Partition function of an Ising spin glass on the complete bipartite graph K(4,5)

Spins σ = ±1 on sites a to i have H = −ΣJσσ′ over 20 bonds.
J = 1: ae, af, ag, ah, ai, be, bf, bg, bh, ce, df, dg, dh
J = −1: bi, cf, cg, ch, ci, de, di
Bound ln Z at kT = 2.

Bounds are rounded outwards (lower ones down, upper ones up), and the gaps between them come from the printed numbers.

As a trial state, keep only the tree af, ai, bg, cf, cg, ch, de, dh. Correlations multiply along it, with t = tanh(1/2) = 0.4621, so the other bonds' J⟨σσ⟩ are: ae via fchd, −t⁵; ag via fc, t³; ah via fc, t³; be via gchd, −t⁵; bf via gc, t³; bh via gc, t³; bi via gcfa, −t⁵; ce via hd, t³; ci via fa, t³; df via hc, t³; dg via hc, t³; di via hcfa, −t⁵. Gibbs–Bogoliubov adds (8t³ − 4t⁵)/T to 9 ln 2 + 8 ln cosh(1/2), so ln Z ≥ 7.551. Retuning the tree's correlations gives 8.296, with ch moving most, to −0.96.

If a random tree contains each bond with probability ρ, then H is the mean of tree models with couplings J/ρ, and convexity bounds ln Z from above. With the three trees
ag, bg, bi, ce, cf, cg, df, dh
af, ai, be, bf, ci, dg, dh, di
ae, ag, ah, bh, ch, ci, de, df
equally likely, ln Z ≤ 9 ln 2 + (16/3) ln cosh(3/2) + (8/3) ln cosh(3/4) ≤ 11.490. Over all 32,000 spanning trees, ρ is the effective resistance: 2/5 on every bond. That gives 11.325.

Any n sites can hold Σρ ≤ n − 1, and within that limit the best ρ evens out |J|/ρ. The densest part is the whole graph, with Σ|J| = 20 for eight tree bonds. So ln Z ≤ 9 ln 2 + 8 ln cosh(5/4) ≤ 11.325, whatever the signs.

Splitting Z by the relative signs of some spins merges them into one, which feels the sum of their fields. Each line bounds one branch's ln Z with its own best ρ, after any constant ΣJσσ′/T among the merged spins.
a = d: field 2f + 2g + 2h; 8 ln 2 + 5 ln cosh(6/5) + 2 ln cosh(1) ≤ 9.3812
a = −d: field 2e + 2i; 8 ln 2 + 7 ln cosh(1) ≤ 8.5817
a = d = b: field e + 3f + 3g + 3h − i; 7 ln 2 + 4 ln cosh(3/2) + 2 ln cosh(1) ≤ 9.142
a = d = −b: field −e + f + g + h + i; 7 ln 2 + 6 ln cosh(5/6) ≤ 6.732
a = −d = b: field 3e + f + g + h + i; 7 ln 2 + ln cosh(3/2) + 5 ln cosh(9/10) ≤ 7.507
a = −d = −b: field e − f − g − h + 3i; 7 ln 2 + ln cosh(3/2) + 5 ln cosh(9/10) ≤ 7.507
a = d = b = c: field 2e + 2f + 2g + 2h − 2i; 6 ln 2 + 5 ln cosh(1) ≤ 6.328
a = d = b = −c: field 4f + 4g + 4h; 6 ln 2 + 3 ln cosh(2) ≤ 8.134
a = d = −b = c: field 0; 6 ln 2 ≤ 4.159
a = d = −b = −c: field −2e + 2f + 2g + 2h + 2i; 6 ln 2 + 5 ln cosh(1) ≤ 6.328
a = −d = b = c: field 4e; 6 ln 2 + ln cosh(2) ≤ 5.484
a = −d = b = −c: field 2e + 2f + 2g + 2h + 2i; 6 ln 2 + 5 ln cosh(1) ≤ 6.328
a = −d = −b = c: field 2e − 2f − 2g − 2h + 2i; 6 ln 2 + 5 ln cosh(1) ≤ 6.328
a = −d = −b = −c: field 4i; 6 ln 2 + ln cosh(2) ≤ 5.484
The table sums Z over the branches, giving each its own retuned tree for the lower bound. The spins are picked greedily for the upper bound, in an untimed search. Gaps are relative to ln Z − 9 ln 2, which by enumeration is 2.493.
spins merged | ln Z ≥ | ln Z ≤ | gap | time
ad | 8.527 | 9.753 | 49% | 0.08 s
adb | 8.599 | 9.534 | 38% | 0.1 s
adbc | 8.731 | 8.732 | 0.040% | 0.02 s

Of 60 rings of 4 bonds, 28 are frustrated. Enumeration gives the levels −12 (×8), −10 (×8), −6 (×40), −4 (×88), … and ln Z = 8.731. Bethe's choice ρ = 1 gives 8.641, which the bounds already show to be too low. At other temperatures, without branching, ln Z is bounded as follows.
T | tree ≥ | exact | reweighted ≤
8 | 6.30 | 6.40 | 6.63
4 | 6.52 | 6.87 | 7.71
1 | 14.08 | 14.22 | 20.75
1/2 | 26.07 | 26.10 | 40.70